Borromean windows of AABC and its parts, in soft-core wells

Particles move in the three-dimensional continuum at zero total momentum, with H = Σkᵢpᵢ² + gΣxᵢⱼ v(rᵢⱼ), p = −i∇ and v(r) = exp(−(r/0.5)²) − exp(−r²). Here k = ħ²/2m is 1/3 for A, 1 for B and 1 for C, and x is 0.25 for AA, 1 for AB, 0.85 for AC and 1.5 for BC. Like particles are bosons. For AAB, AAC, ABC and AABC, numbered as written, bound the critical g above which H has negative spectrum. Which can be bound while none of their parts is?

Bounds are rounded outwards (lower ones down, upper ones up), which can only narrow a proved window. The table's ratios come from the printed bounds, and are also rounded outwards.

Counting nodes at zero energy shows that p² + gv first binds at g₀ ∈ [3.3324, 3.3325]. So a pair binds at g₀(kᵢ + kⱼ)/x, which is in [8.886, 8.887] for AA, [4.443, 4.444] for AB, [5.227, 5.228] for AC and [4.443, 4.444] for BC.
If the kinetic energy T is at least Σaᵢⱼpᵢⱼ², with each pᵢⱼ conjugate to rᵢⱼ, then H ≥ 0 for g ≤ g₀ min(a/x). The naive shares (kᵢ + kⱼ)/(number of bodies − 1) drop each pair's overall motion, and Hall and Post's (kᵢ + kⱼ)(mᵢ + mⱼ)/Σm do not. Better still, take a simplex with squared edges Dᵢⱼ, put (Dⱼₗ − Dᵢₗ)/2Dᵢⱼ of each spectator's pₗ into pᵢⱼ, match T whenever pᵢ = −pⱼ and the rest vanish, and tune D until a is nearly proportional to x. Shares and their equations are exact rationals, used unrounded, and decimals of a/x are rounded down. In the other direction, a trial state has negative energy above g = ⟨T⟩/⟨−Σxv⟩.

AAB. For AA and AB, the naive a/x = (4/3, 2/3) gives 2.221, and Hall and Post's (16/7, 16/21) gives 2.538. Edges D₁₂ = 12 and D₁₃ = 13 give p₁₂ = (p₁ − p₂)/2 and p₁₃ = (p₁ − p₃)/2 + (1/26)p₂. Matching needs
a₁₂ + (72/169) a₁₃ = 2/3
(1/4) a₁₂ + (218/169) a₁₃ = 4/3
so T = (37/150) p₁₂² + (1183/1200) (p₁₃² + p₂₃²). Now a/x ≥ (0.9866, 0.9858), and nothing binds up to 3.285. A Gaussian with ⟨r²⟩ ≈ (3.44, 3.71) has ⟨T⟩ ≤ 1.358 and ⟨Σxv⟩ ≤ −0.2875, so its energy is negative from g = 4.724.

AAC. For AA and AC, the naive a/x = (4/3, 0.7843) gives 2.613, and Hall and Post's (16/7, 0.8963) gives 2.986. Edges D₁₂ = 8 and D₁₃ = 9 give p₁₂ = (p₁ − p₂)/2 and p₁₃ = (p₁ − p₃)/2 + (1/18)p₂. Matching needs
a₁₂ + (32/81) a₁₃ = 2/3
(1/4) a₁₂ + (106/81) a₁₃ = 4/3
so T = (2/7) p₁₂² + (27/28) (p₁₃² + p₂₃²). Now a/x ≥ (8/7, 1.134), and nothing binds up to 3.778. A Gaussian with ⟨r²⟩ ≈ (3.36, 3.73) has ⟨T⟩ ≤ 1.355 and ⟨Σxv⟩ ≤ −0.2490, so its energy is negative from g = 5.442.

ABC. For AB, AC and BC, the naive a/x = (2/3, 0.7843, 2/3) gives 2.221, and Hall and Post's (16/15, 1.254, 8/15) gives only 1.777. Edges D₁₂ = 23, D₁₃ = 25 and D₂₃ = 29 give p₁₂ = (p₁ − p₂)/2 + (2/23)p₃, p₁₃ = (p₁ − p₃)/2 + (3/25)p₂ and p₂₃ = (p₂ − p₃)/2 + (1/29)p₁. Matching needs
a₁₂ + 0.1444 a₁₃ + 0.2167 a₂₃ ≈ 1.333
0.1706 a₁₂ + a₁₃ + 0.2857 a₂₃ ≈ 1.333
0.3445 a₁₂ + 0.3844 a₁₃ + a₂₃ ≈ 2
so T ≈ 0.9209 p₁₂² + 0.7813 p₁₃² + 1.382 p₂₃². Now a/x ≥ (0.9209, 0.9191, 0.9215), and nothing binds up to 3.062. A Gaussian with ⟨r²⟩ ≈ (3.35, 3.57, 4.06) has ⟨T⟩ ≤ 1.880 and ⟨Σxv⟩ ≤ −0.4255, so its energy is negative from g = 4.419.

AABC. For AA, AB, AC and BC, the naive a/x = (8/9, 4/9, 0.5228, 4/9) gives 1.481, and Hall and Post's (2, 2/3, 0.7843, 1/3) gives only 1.110. Edges D₁₂ = 67, D₁₃ = 76, D₁₄ = 83 and D₃₄ = 93 give p₁₂ = (p₁ − p₂)/2, p₁₃ = (p₁ − p₃)/2 + (9/152)p₂ + (5/76)p₄, p₁₄ = (p₁ − p₄)/2 + (8/83)p₂ + (17/166)p₃ and p₃₄ = (p₃ − p₄)/2 + (7/186)(p₁ + p₂). Matching needs
a₁₂ + 0.3886 a₁₃ + 0.3258 a₁₄ ≈ 0.6667
(1/4) a₁₂ + 1.3127 a₁₃ + 0.1581 a₁₄ + 0.2138 a₃₄ ≈ 1.333
(1/4) a₁₂ + 0.1886 a₁₃ + 1.3557 a₁₄ + 0.2891 a₃₄ ≈ 1.333
0.6402 a₁₃ + 0.7258 a₁₄ + a₃₄ ≈ 2
so T ≈ 0.1819 p₁₂² + 0.7301 (p₁₃² + p₂₃²) + 0.6172 (p₁₄² + p₂₄²) + 1.085 p₃₄². Now a/x ≥ (0.7275, 0.7300, 0.7260, 0.7230), and nothing binds up to 2.409. A Gaussian with ⟨r²⟩ ≈ (3.10, 3.48, 3.72, 4.11) has ⟨T⟩ ≤ 2.416 and ⟨Σxv⟩ ≤ −0.6931, so its energy is negative from g = 3.486.

Sums of correlated Gaussians (their number and time in brackets) give upper bounds. The last column is the critical g relative to the g at which one of the cluster's pairs first binds, so it is at most 1.
cluster | critical g ≥ | ≤, small basis | ≤, large basis | ratio
AAB | 3.285 | 3.893 (8, 0.1 s) | 3.873 (32, 0.9 s) | [0.739, 0.872]
AAC | 3.778 | 4.499 (8, 0.1 s) | 4.476 (32, 1.1 s) | [0.722, 0.857]
ABC | 3.062 | 3.686 (8, 0.1 s) | 3.650 (32, 0.6 s) | [0.689, 0.822]
AABC | 2.409 | 3.061 (10, 0.3 s) | 3.043 (48, 3.6 s) | [0.542, 0.685]
AAB is bound with no bound part for 3.873 < g ≤ 4.443. AAC is bound with no bound part for 4.476 < g ≤ 5.227. ABC is bound with no bound part for 3.650 < g ≤ 4.443. AABC is bound with no bound part for 3.043 < g ≤ 3.062.